Raising a lower bound with T1 and T2 operators, a few at a time: one N–H σ bond and two lone pairs of serine

Serine (C₃H₇NO₃, SMILES OCC(N)C(=O)O, with its heavy atoms numbered from the left). Bond lengths in Å: N–H12 1.01. We keep 6 electrons in 7 localized RHF/6-31G orbitals, and freeze the other 50. Filled in the mean field: 1 = σ(N–H12), 2 = p(O7), 3 = sp(N). Empty: 4 = σ*(N–H12), 5 = outer sp(N), 6 = outer p(O7), 7 = outer sp′(N). Outer orbitals lie beyond the valence shells.

Let a_p and b_p remove an up and a down electron from orbital p, and E_pq = a_p†a_q + b_p†b_q. Then H = Σ h_pq E_pq + ½ Σ (pq|rs) (E_pq E_rs − δ_qr E_ps) is defined by these rounded integrals, with h_pq = h_qp and (pq|rs) = (qp|rs) = (rs|pq). Any others are set to zero. That can drop small repulsion integrals, apart from their mean field, which we add to h. With that and the rounding, this H is only a model of the active space. Energies are in millihartree.
h11 = −3020, h22 = −2101, h33 = −2577, h44 = −1970, h55 = −1383, h66 = −725, h77 = −1051, h12 = −8, h13 = −137, h14 = −274, h15 = 6, h16 = 12, h17 = 216, h23 = −3, h25 = 9, h26 = 176, h34 = −43, h35 = 401, h37 = −43, h45 = 17, h46 = 3, h47 = 155, h56 = −25, h57 = −21, h67 = −39
(11|11) = 759, (11|22) = 210, (11|33) = 529, (11|44) = 679, (11|55) = 479, (11|66) = 208, (11|77) = 487, (22|22) = 721, (22|33) = 187, (22|44) = 211, (22|55) = 185, (22|66) = 620, (22|77) = 192, (33|33) = 711, (33|44) = 497, (33|55) = 609, (33|66) = 185, (33|77) = 450, (44|44) = 668, (44|55) = 456, (44|66) = 209, (44|77) = 456, (55|55) = 563, (55|66) = 183, (55|77) = 420, (66|66) = 571, (66|77) = 189, (77|77) = 408
(13|13) = 39, (14|14) = 172, (15|15) = 15, (17|17) = 57, (26|26) = 138, (34|34) = 28, (35|35) = 141, (37|37) = 19, (45|45) = 20, (47|47) = 65, (57|57) = 34
(11|13) = 14, (11|14) = 47, (11|16) = −12, (11|17) = −106, (11|34) = 28, (11|35) = −118, (11|37) = 14, (11|46) = 8, (11|47) = −100, (11|57) = 22, (11|67) = 10, (22|14) = −10, (22|25) = −9, (22|26) = −176, (22|56) = 16, (22|57) = 10, (22|67) = −14, (33|13) = 38, (33|14) = 136, (33|15) = −8, (33|17) = −55, (33|35) = −174, (33|37) = 15, (33|45) = −12, (33|47) = −92, (33|56) = −15, (33|57) = 11, (33|67) = 9, (44|16) = −11, (44|17) = −101, (44|34) = 23, (44|35) = −116, (44|37) = 13, (44|45) = 11, (44|46) = 8, (44|47) = −73, (44|57) = 17, (44|67) = 9, (55|13) = 30, (55|14) = 113, (55|17) = −51, (55|35) = −135, (55|37) = 15, (55|45) = −10, (55|47) = −85, (55|56) = −13, (55|57) = 12, (55|67) = 8, (66|14) = −11, (66|26) = −136, (66|56) = 14, (66|57) = 10, (66|67) = −13, (77|13) = 10, (77|14) = 66, (77|17) = −45, (77|35) = −70, (77|47) = −62, (77|67) = 8
(13|14) = 14, (13|15) = −10, (13|34) = 25, (13|35) = −10, (13|45) = −22, (13|47) = −8, (13|57) = 26, (14|17) = −41, (14|34) = −8, (14|35) = −77, (14|45) = −8, (14|47) = −84, (14|57) = −8, (15|34) = −14, (15|35) = 8, (15|37) = 11, (15|45) = 10, (17|35) = 51, (17|47) = 42, (34|45) = −15, (34|57) = 20, (35|47) = 59, (37|57) = 13, (45|57) = −13

E₀ is the lowest energy of this finite-basis H for 6 electrons with total spin 0. ⟨H⟩ is linear in the moments γ_pq = ⟨E_pq⟩ and Γ(pq|rs) = ⟨E_pq E_rs⟩ − δ_qr γ_ps, the spin-free one- and two-electron reduced density matrices (RDMs). As H is real, we can take the state to be real, with γ_pq = γ_qp and Γ(pq|rs) = Γ(rs|pq) = Γ(qp|sr). Minimizing ⟨H⟩ over all values of the moments that meet a chosen set of necessary conditions is a semidefinite program, and gives a lower bound (the variational 2-RDM method, or bootstrap).

Our operators are the excitations E_pq, the triplet excitations M_pq = √6 b_p†a_q, the singlet pairs S_pq = b_q a_p + b_p a_q, the triplet pairs T_pq = √6 a_q a_p, the hole pairs S† and T†, and c_p = √2 a_p and c†. The square roots only clear fractions. Averaging a state over all directions of its spin leaves γ and Γ unchanged, so we always do so, for trial states too. Then γ and Γ determine the averages of our operators' products, through ⟨a_p†a_q⟩ = γ_pq/2, ⟨a_p†b_r†b_s a_q⟩ = [2Γ(pq|rs) + Γ(ps|rq)]/6 and ⟨a_p†a_r†a_s a_q⟩ = [Γ(pq|rs) − Γ(ps|rq)]/6, and the same with a and b exchanged.

The N-representability conditions that we impose are:
- Sum rules, two for the number of electrons and one for the total spin: Σ γ_pp = 6, Σ_r Γ(pq|rr) = 5γ_pq and Σ_r Γ(pr|rq) = −γ_pq.
- The square O†O has ⟨O†O⟩ ≥ 0 for every real combination O of the operators in a chosen basis, so that their moment matrix ⟨A†B⟩ is positive semidefinite. It has a block for each type of operator, and the constant 1 counts as type E. Complete blocks give the P (S, T), Q (S†, T†) and G (E, M) conditions.

For a cubic operator O, the three-body terms cancel in the anticommutator {O†, O} = O†O + OO†, which we take as its square. So ⟨{O†, O}⟩ ≥ 0 is one more condition on the same moments (Erdahl). Cubic operators in the basis get blocks of their own, with entries ⟨{A†, B}⟩. The blocks Ec and Ma hold the products E_pq c_r (spin 1/2) and M_pq a_r (spin 3/2), and if complete they give the T2 condition. Sc and Ta hold S_pq c_r (spin 1/2) and T_pq a_r (spin 3/2), and give T1. Not all are independent, as S_pq c_r + S_qr c_p + S_rp c_q = 0.

This H is small enough to diagonalize, so we do that first. To make a trial state, we take the main kets of the exact lowest state, and optimize and round their amplitudes. This trial state, which we don't normalize, gives an upper bound. In its kets, pq creates the singlet pair a_p†b_q† + a_q†b_p†, and pp creates a_p†b_p†.
ψ = 1000|11 22 33⟩ − 86|22 33 44⟩ − 63|11 22 55⟩ − 53|11 33 66⟩ + 21|14 22 35⟩ − 17|11 22 44⟩ − 14|22 33 77⟩ − 11|13 22 44⟩ − 11|17 22 35⟩ + 11|22 33 47⟩ − 10|13 22 45⟩ + 8|22 44 55⟩ − 7|11 22 77⟩ − 6|17 22 33⟩ + 5|13 22 57⟩ + 5|33 44 66⟩ − 4|22 33 55⟩ + 3|11 22 34⟩ + 3|11 55 66⟩ + 2|11 22 35⟩ + 2|11 22 37⟩ + 2|11 22 57⟩ − 2|14 22 33⟩ − 2|22 33 45⟩ + 2|22 35 47⟩ − 2|22 47 55⟩ − |11 22 45⟩ − |11 22 47⟩ + |11 26 33⟩ − |11 33 56⟩ + |11 44 66⟩ + |13 22 55⟩ + |13 44 66⟩ + |13 45 66⟩ − |14 22 55⟩ − |14 22 77⟩ − |14 35 66⟩ + |17 35 66⟩ + |22 44 77⟩ + |22 55 77⟩ − |33 47 66⟩ + |33 66 77⟩
Its energy is U ≈ −9622.842, and its correlation energy, counted from its first ket, is 44. The orbitals hold 1.98, 1.99, 1.99, 0.02, 0.01, 0.01 and 0.00 electrons. By the gap we mean U minus the lower bound, and by a gain or loss a rise or fall of the lower bound. We also use E₀ to judge our progress and decide when to stop.

We start with every linear and quadratic operator in the basis. The bound is then −9623.936.

At each step we look for single operators or small groups that would rule out the current minimizer, and shortlist them, mainly by cheap estimates that use ψ. We try each candidate by solving again, and keep the one that raises the bound most per operator. Those that we show or work through are picked afterwards: the winner, and a sample that favours large gains and violations. Choices are made before rounding, and ties or very near ties are broken arbitrarily. Gains, losses and computed bounds follow from the rounded gaps, so a very small gain or loss shows as zero. Moments, matrix entries, weights and other diagnostics are each rounded from unrounded values, so they can disagree in the last digits, or show as zero when small. Numbers are computed in floating point unless they are called proved. Proved bounds are rounded outwards, and the windows between them come from the printed numbers, as do percentages. By the minimizer we mean the optimal moments, taken near their analytic centre if they aren't unique.

The dual solution is a certificate: it writes ⟨H⟩ as the bound plus nonnegative terms, such as weighted squares. A term's slack is its value in ψ, so the slacks add up to the gap and show where the bound, or ψ, falls short. In a tight certificate, an operator's square can therefore have a large weight only if the operator nearly annihilates ψ. A certificate's split into squares isn't unique, so squares that we quote in different places can come from different splits. If a square averages to −v at the minimizer, forcing it up to zero should raise the bound by about kv²/2, where k is its stiffness. A new operator often gains more than that, since it allows other squares too. One extra solve gives the stiffness of every square: 1/k = gᵀ(∇²Φ)⁻¹g, where g is the gradient of that average with respect to the independent moments, and Φ = −μ Σ log det is the interior-point solver's barrier, summed over the blocks and scalar inequalities, at the central path's point with μ = gap/200.

Step 1. The gap is 1.094. We try 29 candidates, and show 8.
Slack in each block or other part of the certificate, leaving out any that rounds to zero: E 0.68, M 0.18, S 0.06, S† 0.05, T 0.12.
Terms with most slack, taking at most one from each block: the square of E22 + E66 − 0.85 E31 − 1.51 + … with weight 73 has 0.22; the square of T35 + 0.33 T17 − 0.23 T14 + 0.21 T37 + … with weight 225 has 0.08; the square of M11 + 0.7 M44 − 0.65 M47 + 0.64 M77 + … with weight 79 has 0.07.
(a) The minimizer has Γ(44|44) = 0.0168 (0.0157 in ψ) and Γ(34|43) = −0.0170 (−0.0178 in ψ; coefficient 28 in ⟨H⟩, counting every term with this moment). For A = M43a4 and B = M41a5,
⟨{A†, A}⟩ = 3γ44 − Γ(33|44) − 2Γ(34|43) − 3Γ(44|44) = 0.0095
⟨{A†, B}⟩ = Γ(13|54) − Γ(14|53) = 0.0296, ⟨{B†, B}⟩ = 3γ44 − 2Γ(11|44) + Γ(11|55) − Γ(14|41) − Γ(15|51) − 2Γ(44|55) − Γ(45|54) = 0.071
So O = A − 0.4B has ⟨{O†, O}⟩ = −0.0028, against 0.00072 in ψ.
Adding M41a5 and M43a4 would give the enlarged matrix the lowest eigenvalue −0.0024, whose eigenvector's square has stiffness 23000, which suggests a gain of 0.066. They gain 0.067, though neither helps alone.
(b) The minimizer has Γ(11|44) = 0.0033 (0.0046 in ψ) and Γ(33|44) = 0.0321 (0.0331 in ψ). For A = S14c3 and B = S11c5,
⟨{A†, A}⟩ = 4 − 2γ11 − 2γ33 − 2γ44 + Γ(11|33) + 2Γ(11|44) + 2Γ(14|41) + Γ(33|44) = 0.0094
⟨{A†, B}⟩ = 2Γ(14|53) = −0.0324, ⟨{B†, B}⟩ = 8 − 8γ11 − 4γ55 + 4Γ(11|11) + 4Γ(11|55) = 0.095
So O = A + 0.3B has ⟨{O†, O}⟩ = −0.0015, against 0.0011 in ψ.
Adding S11c5 and S14c3 would give eigenvalue −0.0015 and stiffness 34000, so we expect 0.038. They gain 0.052, though neither helps alone.
Gains from other candidates: E12c6 → 0.008; E36c2 → 0.006; M32a6 → 0.020; S26c5 → 0.014; T13a4 and T45a7 → 0.034; T25a6 → 0.020.
We keep M41a5 and M43a4. Since M41a5 takes an electron from the nearly empty outer sp(N), and its adjoint takes an electron from the nearly empty σ*(N–H12), both nearly annihilate ψ, and its square averages to only 0.070 there. The new certificate has M41a5 in the square of M43a4 − 0.43 M41a5, with weight 40, and its cross terms with M41a5 supply −34 of the coefficient −44 of Γ(13|54) in ⟨H⟩.

Step 2. The gap is 1.027. We try 31 candidates, and show 7.
The off-diagonal moments that lower the minimizer's energy most, relative to ψ, are Γ(35|35) = −0.132 (−0.125 in ψ; coefficient 141 in ⟨H⟩), Γ(14|14) = −0.175 (−0.170 in ψ; coefficient 172 in ⟨H⟩), Γ(22|26) = 0.0030 (0.0020 in ψ; coefficient −352 in ⟨H⟩) and Γ(17|17) = −0.034 (−0.028 in ψ; coefficient 57 in ⟨H⟩).
For A = E12c6,
⟨{A†, A}⟩ = 2γ11 − Γ(11|66) + 2Γ(12|21) + Γ(22|66) = −0.0013
So O = A has ⟨{O†, O}⟩ = −0.0013, against 0.00001 in ψ.
Adding E12c6 would give eigenvalue −0.0013 and stiffness 11000, so we expect 0.009. It gains 0.009.
Other candidates:
add | lowest eigenvector of the enlarged matrix | eigenvalue −v | eigenvector's square in ψ | k | kv²/2 | gain
M11a3 | 0.9 M11a3 − 0.4 M41a5 + 0.4 M43a4 | −0.0016 | 0.0012 | 16000 | 0.020 | 0.047
M11a3, M22a3, M31a4 | 0.7 M11a3 − 0.5 M22a3 + 0.3 M43a4 − 0.3 M41a5 + … | −0.0030 | 0.0010 | 8800 | 0.040 | 0.095
M14a5 | 0.9 M43a4 − 0.5 M41a5 + 0.016 M14a5 | −0.00056 | 0.00051 | 130000 | 0.020 | 0.025
M32a6 | M32a6 | −0.0017 | 0.00001 | 17000 | 0.025 | 0.025
S34c1 | S34c1 | −0.0014 | 0.0016 | 12000 | 0.012 | 0.012
T13a4, T45a7 | T13a4 − 0.01 T45a7 | −0.0012 | 0.00005 | 22000 | 0.016 | 0.015
We keep M11a3, which takes two electrons from σ(N–H12) and sp(N) and puts one into σ(N–H12).

Step 3. The gap is 0.980. We try 30 candidates, and show 8.
The minimizer has Γ(56|65) = −0.0022 (0.0000 in ψ; coefficient 0 in ⟨H⟩) and Γ(22|55) = 0.019 (0.023 in ψ). For A = S56c2,
⟨{A†, A}⟩ = 4 − 2γ22 − 2γ55 − 2γ66 + Γ(22|55) + Γ(22|66) + 2Γ(55|66) + 2Γ(56|65) = −0.00047
So O = A has ⟨{O†, O}⟩ = −0.00047, against 0.000010 in ψ.
Adding S56c2 would give eigenvalue −0.00047 and stiffness 14000, so we expect 0.002. It gains 0.002.
Other candidates:
add | eigenvector | −v | in ψ | k | kv²/2 | gain
E12c6 | E12c6 | −0.00083 | 0.000006 | 10000 | 0.003 | 0.003
M14a5 | 0.7 M43a4 − 0.5 M41a5 + 0.5 M11a3 + 0.013 M14a5 | −0.00038 | 0.00047 | 460000 | 0.033 | 0.032
M32a6 | M32a6 | −0.0017 | 0.00001 | 18000 | 0.026 | 0.025
M51a5 | 0.8 M43a4 + 0.5 M11a3 − 0.4 M41a5 + 0.1 M51a5 | −0.00015 | 0.00064 | 720000 | 0.008 | 0.011
M73a7 | 0.8 M11a3 − 0.4 M73a7 − 0.3 M41a5 + 0.2 M43a4 | −0.00073 | 0.00038 | 130000 | 0.035 | 0.034
S25c6 | S25c6 | −0.0015 | <0.00001 | 9800 | 0.011 | 0.011
T13a4, T45a7 | T13a4 − 0.011 T45a7 | −0.00074 | 0.000048 | 21000 | 0.006 | 0.006
We keep M73a7, which takes two electrons from sp(N) and outer sp′(N) and puts one into outer sp′(N).

Step 4. The gap is 0.946. We try 30 candidates, and show 10.
(a) The minimizer has Γ(44|44) = 0.0166 (0.0157 in ψ). For A = M43a4, B = M41a5 and C = M73a4,
⟨{A†, A}⟩ = 3γ44 − Γ(33|44) − 2Γ(34|43) − 3Γ(44|44) = 0.01199
⟨{A†, B}⟩ = Γ(13|54) − Γ(14|53) = 0.02961, ⟨{B†, B}⟩ = 3γ44 − 2Γ(11|44) + Γ(11|55) − Γ(14|41) − Γ(15|51) − 2Γ(44|55) − Γ(45|54) = 0.07336
⟨{A†, C}⟩ = 3γ47 − 2Γ(33|47) − Γ(34|73) − 3Γ(44|47) = 0.0029, ⟨{B†, C}⟩ = 0, ⟨{C†, C}⟩ = 3γ77 + Γ(33|44) − 2Γ(33|77) − Γ(34|43) − Γ(37|73) − 2Γ(44|77) − Γ(47|74) = 0.053
So O = A − 0.4B − 0.05C has ⟨{O†, O}⟩ = −0.00012, against 0.00058 in ψ.
Adding M73a4 would give eigenvalue −0.00013 and stiffness 550000, so we expect 0.005. It gains 0.012.
(b) The minimizer has Γ(55|55) = 0.0087 (0.0080 in ψ). For A = M53a5, B = M73a7 and C = M41a5,
⟨{A†, A}⟩ = 3γ55 − Γ(33|55) − 2Γ(35|53) − 3Γ(55|55) = 0.00131
⟨{A†, B}⟩ = −Γ(55|77) − 2Γ(57|75) = −0.0013, ⟨{B†, B}⟩ = 3γ77 − Γ(33|77) − 2Γ(37|73) − 3Γ(77|77) = 0.004
⟨{A†, C}⟩ = −2Γ(13|54) − Γ(14|53) = −0.0108, ⟨{B†, C}⟩ = 0, ⟨{C†, C}⟩ = 3γ44 − 2Γ(11|44) + Γ(11|55) − Γ(14|41) − Γ(15|51) − 2Γ(44|55) − Γ(45|54) = 0.073
So O = A + 0.3B + 0.15C has ⟨{O†, O}⟩ = −0.00071, against 0.00015 in ψ.
Adding M53a5 would give eigenvalue −0.00076 and stiffness 42000, so we expect 0.012. It gains 0.034.
(c) The minimizer has Γ(36|63) = −0.0031 (−0.0056 in ψ; coefficient 0 in ⟨H⟩). For A = M32a6,
⟨{A†, A}⟩ = 3γ33 − 2Γ(22|33) + Γ(22|66) − Γ(23|32) − Γ(26|62) − 2Γ(33|66) − Γ(36|63) = −0.0014
So O = A has ⟨{O†, O}⟩ = −0.0014, against 0.00001 in ψ.
Adding M32a6 would give eigenvalue −0.0014 and stiffness 19000, so we expect 0.019. It gains 0.022.
Gains from other candidates: E36c2 → 0.002; M14a5 → 0.033; M33a5 and M44a5 → 0.018; M34a5 → 0.009; S25c6 → 0.014; S26c5 → 0.006; T12a4, T12a6 and T23a6 → 0.008.
We keep M53a5, which takes two electrons from sp(N) and outer sp(N) and puts one into outer sp(N).

Step 5. The gap is 0.912. We try 30 candidates, and show 12.
(a) The minimizer has Γ(12|23) = −0.0032 (−0.0025 in ψ; coefficient 0 in ⟨H⟩). For A = M21a2, B = M11a3 and C = M41a5,
⟨{A†, A}⟩ = 3γ22 − Γ(11|22) − 2Γ(12|21) − 3Γ(22|22) = 0.00015
⟨{A†, B}⟩ = −2Γ(12|23) − Γ(13|22) = 0.00102, ⟨{B†, B}⟩ = 3γ11 − 3Γ(11|11) − Γ(11|33) − 2Γ(13|31) = 0.0064
⟨{A†, C}⟩ = −Γ(22|45) − 2Γ(24|52) = −0.0002, ⟨{B†, C}⟩ = −Γ(13|54) − 2Γ(14|53) = 0.0191, ⟨{C†, C}⟩ = 3γ44 − 2Γ(11|44) + Γ(11|55) − Γ(14|41) − Γ(15|51) − 2Γ(44|55) − Γ(45|54) = 0.073
So O = A − 0.6B + 0.2C has ⟨{O†, O}⟩ = −0.00051, against 0.00068 in ψ.
Adding M21a2 would give eigenvalue −0.00086 and stiffness 13000, so we expect 0.005. It gains 0.007.
(b) The minimizer has Γ(22|55) = 0.0205 (0.0235 in ψ) and γ55 = 0.0123 (0.0118 in ψ). For A = S26c5,
⟨{A†, A}⟩ = 4 − 2γ22 − 2γ55 − 2γ66 + Γ(22|55) + 2Γ(22|66) + 2Γ(26|62) + Γ(55|66) = −0.00038
So O = A has ⟨{O†, O}⟩ = −0.00038, against 0.000010 in ψ.
Adding S26c5 would give eigenvalue −0.00038 and stiffness 51000, so we expect 0.004. It gains 0.005.
(c) The minimizer has Γ(44|44) = 0.0166 (0.0157 in ψ). For A = M43a4, B = M41a5 and C = M14a5,
⟨{A†, A}⟩ = 3γ44 − Γ(33|44) − 2Γ(34|43) − 3Γ(44|44) = 0.01187
⟨{A†, B}⟩ = Γ(13|54) − Γ(14|53) = 0.02937, ⟨{B†, B}⟩ = 3γ44 − 2Γ(11|44) + Γ(11|55) − Γ(14|41) − Γ(15|51) − 2Γ(44|55) − Γ(45|54) = 0.0730
⟨{A†, C}⟩ = 2Γ(14|35) + Γ(15|34) = 0.185, ⟨{B†, C}⟩ = −3Γ(14|14) = 0.526, ⟨{C†, C}⟩ = 3γ11 − 2Γ(11|44) − 2Γ(11|55) − Γ(14|41) − Γ(15|51) + Γ(44|55) − Γ(45|54) = 5.91
So O = A − 0.49B + 0.01C has ⟨{O†, O}⟩ = −0.00025, against 0.00050 in ψ.
Adding M14a5 would give eigenvalue −0.00035 and stiffness 500000, so we expect 0.031. It gains 0.036.
Gains from other candidates: E36c2 → 0.002; M31a3 → 0.009; M31a4 → 0.035; M45a7 → 0.005; M51a5 → 0.016; M51a7 → 0.008; M63a5 → 0.009; T12a4, T12a6 and T23a6 → 0.011; T25a6 → 0.005.
We keep M14a5, which takes two electrons from σ*(N–H12) and outer sp(N) and puts one into σ(N–H12).

Step 6. The gap is 0.876. We try 30 candidates, and show 11.
(a) The minimizer has Γ(44|44) = 0.0164 (0.0157 in ψ). For A = M43a4, B = M41a5 and C = M44a5,
⟨{A†, A}⟩ = 3γ44 − Γ(33|44) − 2Γ(34|43) − 3Γ(44|44) = 0.011950
⟨{A†, B}⟩ = Γ(13|54) − Γ(14|53) = 0.029266, ⟨{B†, B}⟩ = 3γ44 − 2Γ(11|44) + Γ(11|55) − Γ(14|41) − Γ(15|51) − 2Γ(44|55) − Γ(45|54) = 0.07339
⟨{A†, C}⟩ = 2Γ(34|45) + Γ(35|44) = 0.000235, ⟨{B†, C}⟩ = −3Γ(14|44) + Γ(14|55) − Γ(15|54) = −0.00256, ⟨{C†, C}⟩ = 3γ44 − 3Γ(44|44) − Γ(44|55) − 2Γ(45|54) = 0.00500
So O = A − 0.4B − 0.25C has ⟨{O†, O}⟩ = −0.000037, against 0.0010 in ψ.
Adding M44a5 would give eigenvalue −0.00031 and stiffness 56000, so we expect 0.003. It gains 0.010.
(b) The minimizer has Γ(12|23) = −0.0032 (−0.0025 in ψ; coefficient 0 in ⟨H⟩). For A = M21a2, B = M11a3, C = M73a7 and D = M41a5,
⟨{A†, A}⟩ = 3γ22 − Γ(11|22) − 2Γ(12|21) − 3Γ(22|22) = 0.0001
⟨{A†, B}⟩ = −2Γ(12|23) − Γ(13|22) = 0.00099, ⟨{B†, B}⟩ = 3γ11 − 3Γ(11|11) − Γ(11|33) − 2Γ(13|31) = 0.0065
⟨{A†, C}⟩ = 0, ⟨{B†, C}⟩ = Γ(11|77) + 2Γ(17|71) = 0.0022, ⟨{C†, C}⟩ = 3γ77 − Γ(33|77) − 2Γ(37|73) − 3Γ(77|77) = 0.0035
⟨{A†, D}⟩ = −Γ(22|45) − 2Γ(24|52) = −0.0003, ⟨{B†, D}⟩ = −Γ(13|54) − 2Γ(14|53) = 0.0191, ⟨{C†, D}⟩ = 0, ⟨{D†, D}⟩ = 3γ44 − 2Γ(11|44) + Γ(11|55) − Γ(14|41) − Γ(15|51) − 2Γ(44|55) − Γ(45|54) = 0.073
So O = A − 0.9B + 0.5C + 0.2D has ⟨{O†, O}⟩ = −0.0016, against 0.00042 in ψ.
Adding M21a2 would give eigenvalue −0.00084 and stiffness 13000, so we expect 0.005. It gains 0.007.
(c) The minimizer has Γ(22|77) = 0.0025 (0.0033 in ψ) and γ77 = 0.00192 (0.00163 in ψ). For A = S27c6,
⟨{A†, A}⟩ = 4 − 2γ22 − 2γ66 − 2γ77 + Γ(22|66) + 2Γ(22|77) + 2Γ(27|72) + Γ(66|77) = −0.00024
So O = A has ⟨{O†, O}⟩ = −0.00024, against 0.000006 in ψ.
Adding S27c6 would give eigenvalue −0.00024 and stiffness 61000, so we expect 0.002. It gains 0.002.
Gains from other candidates: E46c2 → 0.001; M15a7 → 0.018; M31a4 → 0.038; M51a5 → 0.019; M51a7 → 0.009; T12a4, T12a6 and T23a6 → 0.014; T12a6 → 0.002; T25a6 → 0.003.
We keep M31a4, which takes two electrons from σ(N–H12) and σ*(N–H12) and puts one into sp(N). Since M31a4 puts an electron into the nearly full sp(N), and its adjoint puts an electron into the nearly full σ(N–H12), both nearly annihilate ψ, and its square averages to only 0.0047 there. The new certificate has M31a4 in the square of M43a4 + 0.95 M11a3 − 0.84 M41a5 − 0.13 M31a4 + …, with weight 42, and its cross terms with M31a4 supply −27 of the coefficient −30 of Γ(34|54) in ⟨H⟩.

Step 7. The gap is 0.838. We try 48 candidates, and show 4.
Gains from some candidates: M13a4 and M33a5 → 0.013; M15a7 → 0.017; M51a5 → 0.019; S27c6 → 0.002.
A larger group can help where its members can't. So when progress is slow, we may also add many of a block's operators at once, and repeatedly drop those that the certificate needs least. Of the groups along the way that are small enough for one step (never over 14) and keep over 15% of the gain that the pruning starts with, we take the one that gains most per operator. Blocks that are hardly violated or lack fewer than four operators are left out. A dash means that the operators added gain too little to be worth pruning, or that pruning left no such group. In blocks Ec, Ma and Sc the pruning starts from only 64 of the missing operators.
block | lowest eigenvalue if complete | missing operators | gain from all | group left by pruning | its gain | per operator
Ec | −0.011 | 343 | 0.783 | E11c2, E22c2, E26c6, E33c2, E66c2 | 0.017 | 0.0034
Ma | −0.0052 | 140 | 0.637 | M43a7, M51a4, M53a4, M71a5 | 0.096 | 0.024
Sc | −0.0077 | 147 | 0.574 | S11c4, S11c7, S13c4, S13c5, S26c1, S33c4, S33c7, S44c1, S44c5, S44c7, S77c4 | 0.159 | 0.014
Ta | −0.0022 | 35 | 0.052 | T12a4, T12a6, T23a6, T24a6, T25a6, T26a7 | 0.033 | 0.0055
We keep M43a7, M51a4, M53a4 and M71a5.

Step 8. The gap is 0.742. We try 31 candidates, and show 9.
Slack by part: E 0.41, M 0.11, S 0.07, S† 0.03, T 0.04, Ma 0.08.
Terms with most slack: the square of E35 − 0.69 E14 + 0.51 E17 − 0.23 + … with weight 315 has 0.13; the square of M53a5 + 0.84 M51a4 + 0.79 M73a7 + 0.53 M43a4 + … with weight 38 has 0.045.
(a) The minimizer has Γ(11|66) = 0.004 (0.011 in ψ) and Γ(33|66) = 0.005 (0.011 in ψ). For A = T12a6 and B = T23a6,
⟨{A†, A}⟩ = 6 − 3γ11 − 3γ22 − 3γ66 + Γ(11|22) + Γ(11|66) − Γ(12|21) − Γ(16|61) + Γ(22|66) − Γ(26|62) = −0.0006
⟨{A†, B}⟩ = 3γ13 + Γ(12|23) − Γ(13|22) − Γ(13|66) + Γ(16|63) = −0.0013, ⟨{B†, B}⟩ = 6 − 3γ22 − 3γ33 − 3γ66 + Γ(22|33) + Γ(22|66) − Γ(23|32) − Γ(26|62) + Γ(33|66) − Γ(36|63) = −0.0005
So O = A + B has ⟨{O†, O}⟩ = −0.0037, against 0 in ψ.
Adding T12a6 and T23a6 would give eigenvalue −0.0019 and stiffness 20000, so we expect 0.036. They gain 0.036, and separately they gain 0.005 and 0.007.
(b) The minimizer has Γ(46|64) = −0.004 (0.000 in ψ; coefficient 0 in ⟨H⟩). For A = E46c2,
⟨{A†, A}⟩ = 2γ44 − Γ(22|44) + Γ(22|66) + 2Γ(46|64) = −0.00055
So O = A has ⟨{O†, O}⟩ = −0.00055, against 0.000002 in ψ.
Adding E46c2 would give eigenvalue −0.00055 and stiffness 14000, so we expect 0.002. It gains 0.003.
(c) The minimizer has Γ(11|55) = 0.0206 (0.0194 in ψ). For A = M51a4, B = M51a7, C = M11a3 and D = M53a4,
⟨{A†, A}⟩ = 3γ55 + Γ(11|44) − 2Γ(11|55) − Γ(14|41) − Γ(15|51) − 2Γ(44|55) − Γ(45|54) = 0.00347
⟨{A†, B}⟩ = Γ(11|47) − Γ(14|71) − Γ(45|57) − 2Γ(47|55) = 0.003346, ⟨{B†, B}⟩ = 3γ55 − 2Γ(11|55) + Γ(11|77) − Γ(15|51) − Γ(17|71) − 2Γ(55|77) − Γ(57|75) = 0.00625
⟨{A†, C}⟩ = −Γ(13|45) − 2Γ(15|43) = −0.00235, ⟨{B†, C}⟩ = −Γ(13|75) − 2Γ(15|73) = 0.00072, ⟨{C†, C}⟩ = 3γ11 − 3Γ(11|11) − Γ(11|33) − 2Γ(13|31) = 0.00656
⟨{A†, D}⟩ = Γ(13|44) − 2Γ(13|55) − Γ(14|43) − Γ(15|53) = 0.00733, ⟨{B†, D}⟩ = Γ(13|74) − Γ(14|73) = −0.00030, ⟨{C†, D}⟩ = Γ(11|45) + 2Γ(14|51) = −0.0014, ⟨{D†, D}⟩ = 3γ55 + Γ(33|44) − 2Γ(33|55) − Γ(34|43) − Γ(35|53) − 2Γ(44|55) − Γ(45|54) = 0.071
So O = A − 0.6B + 0.4C − 0.1D has ⟨{O†, O}⟩ = −0.00015, against 0.00083 in ψ.
Adding M51a7 would give eigenvalue −0.00061 and stiffness 120000, so we expect 0.022. It gains 0.043.
Gains from other candidates: E42c6 → 0.003; M15a7 → 0.006; M21a2 → 0.010; M33a5 → 0.007; M61a4 → 0.011; M63a5 → 0.013.
We keep M51a7, which takes two electrons from σ(N–H12) and outer sp′(N) and puts one into outer sp(N).

Step 9. The gap is 0.699. We try 48 candidates, and show 9.
(a) The minimizer has Γ(33|66) = 0.005 (0.011 in ψ) and Γ(11|66) = 0.004 (0.011 in ψ). For A = T23a6 and B = T12a6,
⟨{A†, A}⟩ = 6 − 3γ22 − 3γ33 − 3γ66 + Γ(22|33) + Γ(22|66) − Γ(23|32) − Γ(26|62) + Γ(33|66) − Γ(36|63) = −0.0005
⟨{A†, B}⟩ = 3γ13 + Γ(12|23) − Γ(13|22) − Γ(13|66) + Γ(16|63) = −0.0013, ⟨{B†, B}⟩ = 6 − 3γ11 − 3γ22 − 3γ66 + Γ(11|22) + Γ(11|66) − Γ(12|21) − Γ(16|61) + Γ(22|66) − Γ(26|62) = −0.0004
So O = A + 0.9B has ⟨{O†, O}⟩ = −0.0032, against 0 in ψ.
Adding T12a6 and T23a6 would give eigenvalue −0.0018 and stiffness 21000, so we expect 0.034. They gain 0.034, and separately they gain 0.002 and 0.006.
(b) The minimizer has Γ(11|55) = 0.0205 (0.0194 in ψ). For A = M51a7, B = M71a5 and C = M34a7,
⟨{A†, A}⟩ = 3γ55 − 2Γ(11|55) + Γ(11|77) − Γ(15|51) − Γ(17|71) − 2Γ(55|77) − Γ(57|75) = 0.00636
⟨{A†, B}⟩ = −3Γ(57|57) = −0.0044, ⟨{B†, B}⟩ = 3γ77 + Γ(11|55) − 2Γ(11|77) − Γ(15|51) − Γ(17|71) − 2Γ(55|77) − Γ(57|75) = 0.033
⟨{A†, C}⟩ = −2Γ(14|35) − Γ(15|34) = −0.1899, ⟨{B†, C}⟩ = 0, ⟨{C†, C}⟩ = 3γ33 − 2Γ(33|44) − 2Γ(33|77) − Γ(34|43) − Γ(37|73) + Γ(44|77) − Γ(47|74) = 5.91
So O = A + 0.1B + 0.03C has ⟨{O†, O}⟩ = −0.00027, against 0.00051 in ψ.
Adding M34a7 would give eigenvalue −0.00048 and stiffness 44000, so we expect 0.005. It gains 0.019.
Gains from other candidates: E46c2 → 0.001; M14a6 and M41a6 → 0.001; M34a5 → 0.013; M42a6 → 0.005; M43a5 → 0.006; S11c4, S11c6 and S44c6 → 0.000; S26c3 → 0.003.
We keep M34a7, which takes two electrons from σ*(N–H12) and outer sp′(N) and puts one into sp(N). To see why M51a7 and M34a7 go together, note that (M51a7)†|14 22 35⟩ = −(M34a7)†|11 22 33⟩ and (M51a7)†|13 22 45⟩ = (M34a7)†|11 22 33⟩. In ψ, |14 22 35⟩, |13 22 45⟩ and |11 22 33⟩ have amplitudes 21, −10 and 1000, so they cancel in the adjoint of M51a7 + 0.031 M34a7. Its square averages to 0.00079 in ψ, against 0.0066 for M51a7 alone.

Step 10. The gap is 0.680. We try 30 candidates, and show 7.
add | eigenvector | −v | in ψ | k | kv²/2 | gain
E46c2 | E46c2 | −0.00037 | 0.000002 | 15000 | 0.001 | 0.001
M21a2 | 0.7 M21a2 − 0.6 M11a3 − 0.2 M51a4 + 0.2 M51a7 + … | −0.0012 | 0.00012 | 7500 | 0.005 | 0.009
M45a7 | 0.6 M43a4 − 0.5 M41a5 − 0.4 M73a7 + 0.04 M45a7 + … | −0.000081 | 0.00024 | 2100000 | 0.007 | 0.013
M63a5 | 0.7 M53a5 + 0.6 M63a5 + 0.4 M11a3 + 0.1 M51a4 + … | −0.0012 | 0.00035 | 7600 | 0.005 | 0.012
S26c3 | S26c3 | −0.00057 | 0.000008 | 110000 | 0.018 | 0.023
T12a6, T23a6 | 0.8 T23a6 + 0.6 T12a6 | −0.0020 | 0 | 22000 | 0.044 | 0.056
T23a6 | T23a6 | −0.0010 | 0 | 43000 | 0.022 | 0.028
We keep T12a6 and T23a6. The new certificate has T12a6 in the square of T23a6 + 0.64 T12a6, with weight 29.

Step 11. The gap is 0.624. We try 30 candidates, and show 10.
add | eigenvector | −v | in ψ | k | kv²/2 | gain
M13a7 | 0.7 M43a4 − 0.5 M41a5 − 0.2 M51a4 + 0.04 M13a7 + … | −0.000049 | 0.00019 | 2600000 | 0.003 | 0.007
M33a7 | 0.5 M41a5 − 0.5 M43a4 + 0.4 M51a7 + 0.09 M33a7 + … | −0.000089 | 0.00028 | 860000 | 0.003 | 0.009
M45a7 | 0.5 M43a4 − 0.5 M41a5 + 0.4 M11a3 + 0.04 M45a7 + … | −0.000095 | 0.00026 | 1900000 | 0.009 | 0.016
M63a5 | 0.8 M53a5 + 0.5 M63a5 + 0.3 M11a3 + 0.07 M51a4 + … | −0.0014 | 0.00035 | 6900 | 0.007 | 0.015
M71a3 | 0.6 M73a7 + 0.5 M53a5 + 0.4 M11a3 − 0.006 M71a3 + … | −0.00016 | 0.00019 | 520000 | 0.007 | 0.013
M74a5 | 0.6 M73a7 + 0.4 M53a5 + 0.4 M51a4 − 0.2 M74a5 + … | −0.00021 | 0.00029 | 480000 | 0.011 | 0.019
S27c6 | S27c6 | −0.00034 | 0.000006 | 75000 | 0.004 | 0.006
T12a4 | 0.7 T23a6 + 0.6 T12a6 + 0.5 T12a4 | −0.0013 | 0.00067 | 10000 | 0.008 | 0.014
T12a4, T23a4, T24a6 | 0.6 T12a4 + 0.5 T23a6 + 0.4 T12a6 − 0.4 T24a6 + … | −0.0021 | 0.00076 | 6000 | 0.013 | 0.022
T24a6 | 0.8 T12a6 + 0.6 T24a6 − 0.07 T23a6 | −0.00016 | 0.000002 | 200000 | 0.003 | 0.005
We keep M74a5, which takes two electrons from σ*(N–H12) and outer sp(N) and puts one into outer sp′(N).

Step 12. The gap is 0.605. We try 48 candidates, and show 10.
(a) The minimizer has Γ(22|77) = 0.0025 (0.0033 in ψ). For A = S27c6,
⟨{A†, A}⟩ = 4 − 2γ22 − 2γ66 − 2γ77 + Γ(22|66) + 2Γ(22|77) + 2Γ(27|72) + Γ(66|77) = −0.00020
So O = A has ⟨{O†, O}⟩ = −0.00020, against 0.000006 in ψ.
Adding S27c6 would give eigenvalue −0.00020 and stiffness 72000, so we expect 0.001. It gains 0.002.
(b) The minimizer has Γ(33|66) = 0.006 (0.011 in ψ) and Γ(36|63) = −0.0028 (−0.0056 in ψ; coefficient 0 in ⟨H⟩). For A = T23a6 and B = T12a4,
⟨{A†, A}⟩ = 6 − 3γ22 − 3γ33 − 3γ66 + Γ(22|33) + Γ(22|66) − Γ(23|32) − Γ(26|62) + Γ(33|66) − Γ(36|63) = 0
⟨{A†, B}⟩ = −Γ(13|46) + Γ(16|43) = −0.0018, ⟨{B†, B}⟩ = 6 − 3γ11 − 3γ22 − 3γ44 + Γ(11|22) + Γ(11|44) − Γ(12|21) − Γ(14|41) + Γ(22|44) − Γ(24|42) = 0.0033
So O = A + 0.4B has ⟨{O†, O}⟩ = −0.00091, against 0.00050 in ψ.
Adding T12a4 would give eigenvalue −0.0013 and stiffness 9800, so we expect 0.008. It gains 0.014.
(c) The minimizer has Γ(55|66) = 0.005 (0.000 in ψ) and Γ(33|56) = 0.0010 (0.0002 in ψ; coefficient −30 in ⟨H⟩). For A = M53a5, B = M63a5 and C = M11a3,
⟨{A†, A}⟩ = 3γ55 − Γ(33|55) − 2Γ(35|53) − 3Γ(55|55) = 0.0020
⟨{A†, B}⟩ = 3γ56 − 2Γ(33|56) − Γ(35|63) − 3Γ(55|56) = −0.0020, ⟨{B†, B}⟩ = 3γ66 + Γ(33|55) − 2Γ(33|66) − Γ(35|53) − Γ(36|63) − 2Γ(55|66) − Γ(56|65) = 0.0020
⟨{A†, C}⟩ = Γ(11|55) + 2Γ(15|51) = −0.0036, ⟨{B†, C}⟩ = Γ(11|56) + 2Γ(15|61) = −0.0010, ⟨{C†, C}⟩ = 3γ11 − 3Γ(11|11) − Γ(11|33) − 2Γ(13|31) = 0.007
So O = A + 0.8B + 0.5C has ⟨{O†, O}⟩ = −0.0026, against 0.00069 in ψ.
Adding M63a5 would give eigenvalue −0.0015 and stiffness 6300, so we expect 0.007. It gains 0.014.
Gains from other candidates: E26c6, E44c2 and E62c6 → 0.009; M31a7 → 0.009; M33a5 → 0.008; M45a6 → 0.009; M45a7 → 0.014; M51a6 → 0.008; S11c6 and S44c6 → 0.001.
We keep T12a4, which takes three electrons from σ(N–H12), p(O7) and σ*(N–H12).

Step 13. The gap is 0.591. We try 48 candidates, and show 9.
add | eigenvector | −v | in ψ | k | kv²/2 | gain
E26c6, E44c2, E66c2 | E66c2 − 0.2 E44c2 − 0.1 E26c6 | −0.0031 | 0.0029 | 2800 | 0.013 | 0.008
M12a4, M41a2 | M12a4 + 0.09 M41a2 + … | −0.0045 | 0.018 | 230 | 0.002 | 0.001
M12a6 | 0.8 M12a6 − 0.5 M11a3 + 0.1 M41a5 + 0.1 M73a7 + … | −0.00047 | 0.000055 | 13000 | 0.001 | 0.003
M33a7 | 0.5 M43a4 − 0.5 M41a5 − 0.4 M51a4 − 0.08 M33a7 + … | −0.000086 | 0.00029 | 870000 | 0.003 | 0.009
M34a5 | 0.6 M51a4 + 0.6 M11a3 + 0.5 M53a5 − 0.005 M34a5 + … | −0.00010 | 0.00012 | 1800000 | 0.009 | 0.013
M45a7 | 0.7 M43a4 + 0.5 M11a3 − 0.5 M41a5 + 0.06 M45a7 + … | −0.00014 | 0.00020 | 960000 | 0.009 | 0.014
M63a5 | 0.7 M53a5 + 0.5 M63a5 + 0.4 M11a3 + 0.06 M51a4 + … | −0.0015 | 0.00035 | 5700 | 0.006 | 0.012
M71a3 | 0.5 M43a4 + 0.5 M11a3 + 0.5 M53a5 − 0.005 M71a3 + … | −0.000053 | 0.00015 | 1700000 | 0.002 | 0.005
S11c6, S44c6 | S11c6 + 0.09 S44c6 | −0.0068 | 0.026 | 120 | 0.003 | 0.001
We keep M45a7, which takes two electrons from outer sp(N) and outer sp′(N) and puts one into σ*(N–H12).

In tables, O combines the new operators, and perhaps some already in the basis, so that its square has a negative average at the minimizer.

Steps 14 to 17, showing only what we keep:
step | gap | add | O | ⟨{O†, O}⟩ | in ψ | gain
14 | 0.577 | M15a7 | M73a7 + 0.26 M71a5 − 0.2 M74a5 − 0.1 M43a7 − 0.016 M15a7 | −0.00017 | 0.00028 | 0.014
15 | 0.563 | M73a4 | M51a7 + 0.4 M53a5 + 0.3 M11a3 + 0.2 M71a5 − 0.08 M73a4 + 0.032 M34a7 | −0.000080 | 0.00052 | 0.016
16 | 0.547 | M41a7 | (no short one found with round coefficients and a sizeable violation) | – | – | 0.014
17 | 0.533 | M34a5 | (no short one found with round coefficients and a sizeable violation) | – | – | 0.015

Step 18. The gap is 0.518. We try 48 candidates, and show 7.
Terms with most slack: the square of E35 − 0.55 E14 + 0.38 E17 + 0.25 E66 + … with weight 422 has 0.12; the square of M14 + 0.7 M47 + 0.55 M44 + 0.16 M77 + … with weight 57 has 0.034.
Gains from some candidates: M14a6 and M41a6 → 0.002; M31a7 → 0.009; M33a5 → 0.009; M33a7 → 0.008; M41a4 → 0.006; S11c6 and S44c6 → 0.001; T24a6 → 0.006.
We again add many operators at once and prune them. In blocks Ec, Ma and Sc the pruning starts from only 64 of the missing operators.
block | lowest eigenvalue if complete | missing operators | gain from all | group left by pruning | its gain | per operator
Ec | −0.016 | 343 | 0.463 | E11c2, E22c2, E26c6, E33c2, E66c2 | 0.023 | 0.0046
Ma | −0.0090 | 128 | 0.320 | M13a4, M13a5, M14a7, M33a5, M43a5, M44a5, M53a7, M73a5 | 0.108 | 0.014
Sc | −0.013 | 147 | 0.273 | S11c4, S11c5, S11c7, S13c4, S13c5, S13c7, S16c4, S33c4, S33c7, S34c5, S37c1, S44c1, S44c7, S45c3 | 0.062 | 0.0044
Ta | −0.0049 | 32 | 0.030 | T24a6, T26a7 | 0.014 | 0.0070
We keep M13a4, M13a5, M14a7, M33a5, M43a5, M44a5, M53a7 and M73a5.

Steps 19 to 33, showing only what we keep:
step | gap | add | O | ⟨{O†, O}⟩ | in ψ | gain
19 | 0.410 | M63a5 | M63a5 − 0.9 M13a5 | −0.0035 | 0.0027 | 0.017
20 | 0.393 | M31a5 | M13a5 − 0.5 M63a5 + 0.1 M31a5 | −0.00046 | 0.0010 | 0.020
21 | 0.373 | M71a3 | (no short one found with round coefficients and a sizeable violation) | – | – | 0.017
22 | 0.356 | M31a7 | (no short one found with round coefficients and a sizeable violation) | – | – | 0.011
23 | 0.345 | M75a7 | (no short one found with round coefficients and a sizeable violation) | – | – | 0.011
24 | 0.334 | M54a6 | (no short one found with round coefficients and a sizeable violation) | – | – | 0.010
25 | 0.324 | M41a3 | (no short one found with round coefficients and a sizeable violation) | – | – | 0.008
26 | 0.316 | M35a7 | (no short one found with round coefficients and a sizeable violation) | – | – | 0.006
27 | 0.310 | M71a4 | M73a5 − 0.5 M71a4 + 0.05 M73a4 − 0.008 M14a7 + 0.006 M35a7 − 0.004 M34a5 | −0.000054 | 0.000085 | 0.010
28 | 0.300 | M51a5 | (no short one found with round coefficients and a sizeable violation) | – | – | 0.007
29 | 0.293 | M33a7 | (no short one found with round coefficients and a sizeable violation) | – | – | 0.008
30 | 0.285 | M33a4 | (no short one found with round coefficients and a sizeable violation) | – | – | 0.007
31 | 0.278 | M13a7 | (no short one found with round coefficients and a sizeable violation) | – | – | 0.006
32 | 0.272 | T24a6 | T24a6 − 0.6 T12a4 | −0.0016 | 0.0011 | 0.006
33 | 0.266 | M51a3 | (no short one found with round coefficients and a sizeable violation) | – | – | 0.007

Step 34. The gap is 0.259. We try 48 candidates, and show 5.
Slack by part: E 0.116, M 0.020, S 0.021, S† 0.023, T 0.013, Ma 0.063, Ta 0.003.
Gains from some candidates: E26c6, E66c2 and E77c2 → 0.002; M11a4 → 0.004; M21a3 → 0.001; M73a6 → 0.004; S22c4, S22c7 and S66c7 → 0.000.
We again add many operators at once and prune them. In blocks Ec, Ma and Sc the pruning starts from only 64 of the missing operators.
block | lowest eigenvalue if complete | missing operators | gain from all | group left by pruning | its gain | per operator
Ec | −0.0072 | 343 | 0.204 | – | – | –
Ma | −0.0028 | 106 | 0.061 | M11a4, M11a7 | 0.010 | 0.0050
Sc | −0.0032 | 147 | 0.049 | S11c4, S11c5, S11c7, S13c4, S13c5, S16c4, S25c6, S33c4, S33c5, S37c1, S44c7, S47c1, S56c2, S66c2 | 0.007 | 0.0005
Ta | −0.0016 | 31 | 0.010 | – | – | –
We keep M11a4 and M11a7.

Steps 35 and 36, showing only what we keep:
step | gap | add | O | ⟨{O†, O}⟩ | in ψ | gain
35 | 0.249 | M73a6 | (no short one found with round coefficients and a sizeable violation) | – | – | 0.006
36 | 0.243 | M54a7 | (no short one found with round coefficients and a sizeable violation) | – | – | 0.005

At steps 1, 9, 12, 22, 26 and 35 we also tried adding many operators at once and pruning them, but got no better small group. With 49 operators added, the bound is −9623.080 and the gap is 0.238. We stop here, after trying two more steps and undoing them, because they gain little per operator. The first one's best candidate, M41a4, would gain only 0.002. Adding many operators at once and pruning them gives no better small group.

To judge what completing one block would gain, we can add up kv²/2 over the negative eigenvectors that it would have at the last minimizer:
block | lowest eigenvalue | Σ kv²/2 | gain
Ma | −0.0021 | 0.022 | 0.040
Sc | −0.0029 | 0.017 | 0.037
Ta | −0.0011 | 0.005 | 0.006
Completing every cubic block would leave a gap of 0.054.

To see which of the first 18 choices still matter, we take each out of the final basis in turn:
operators | gain when added | loss if removed now
M41a5, M43a4 | 0.067 | 0.027
M11a3 | 0.047 | 0.057
M73a7 | 0.034 | 0.006
M53a5 | 0.034 | 0.017
M14a5 | 0.036 | 0.010
M31a4 | 0.038 | 0.006
M43a7, M51a4, M53a4, M71a5 | 0.096 | 0.091
M51a7 | 0.043 | 0.014
M34a7 | 0.019 | 0.008
T12a6, T23a6 | 0.056 | 0.017
M74a5 | 0.019 | 0.007
T12a4 | 0.014 | 0.013
M45a7 | 0.014 | 0.004
M15a7 | 0.014 | 0.007
M73a4 | 0.016 | 0.005
M41a7 | 0.014 | 0.021
M34a5 | 0.015 | 0.024
M13a4, M13a5, M14a7, M33a5, M43a5, M44a5, M53a7, M73a5 | 0.108 | 0.162

Call an orbital full if it holds over 1.5 electrons in ψ, empty if under 0.5, and otherwise half-full. This is what the bound loses when a whole class of operators is taken out of the basis, leaving aside the constant and any linear operators:
block | takes electrons from | puts them into | operators | loss
Ma | full, full | full | 1 | 0.057
Ma | empty, full | full | 11 | 0.170
Ma | empty, empty | full | 6 | 0.122
Ma | full, full | empty | 3 | 0.027
Ma | empty, full | empty | 18 | 0.395
Ma | empty, empty | empty | 6 | 0.042
Ta | empty, full, full | – | 3 | 0.022
Ta | empty, empty, full | – | 1 | 0.009

The sum-of-squares certificate for the conditions that we chose, rounded to rational numbers and verified in exact arithmetic, proves E₀ ≥ −9623.081. These are some of its main squares:
weight | operator | slack
134 | M73a5 + 0.58 M41a7 − 0.42 M71a4 + 0.27 M43a5 + … | 0.008
101 | M51a4 − 0.6 M73a7 + 0.44 M11a3 − 0.31 M51a7 + … | 0.007
91 | M51a5 + 0.91 M53a7 − 0.29 M41a7 − 0.27 M43a5 + … | 0.007
78 | M11a3 + 0.94 M75a7 − 0.53 M44a5 − 0.41 M41a5 + … | 0.011
63 | M41a7 + 0.43 M71a4 + 0.42 M11a4 + 0.29 M53a5 + … | 0.009
45 | M33a5 + 0.58 M44a5 + 0.37 M13a4 + 0.31 M43a7 + … | 0.003

With the trial state, we have proved −9623.081 ≤ E₀ ≤ −9622.842, a window of 0.239, or 0.54% of ψ's correlation energy. Our earlier diagonalization gave E₀ ≈ −9622.884, so the lower bound is off by 0.197 and the upper by 0.042.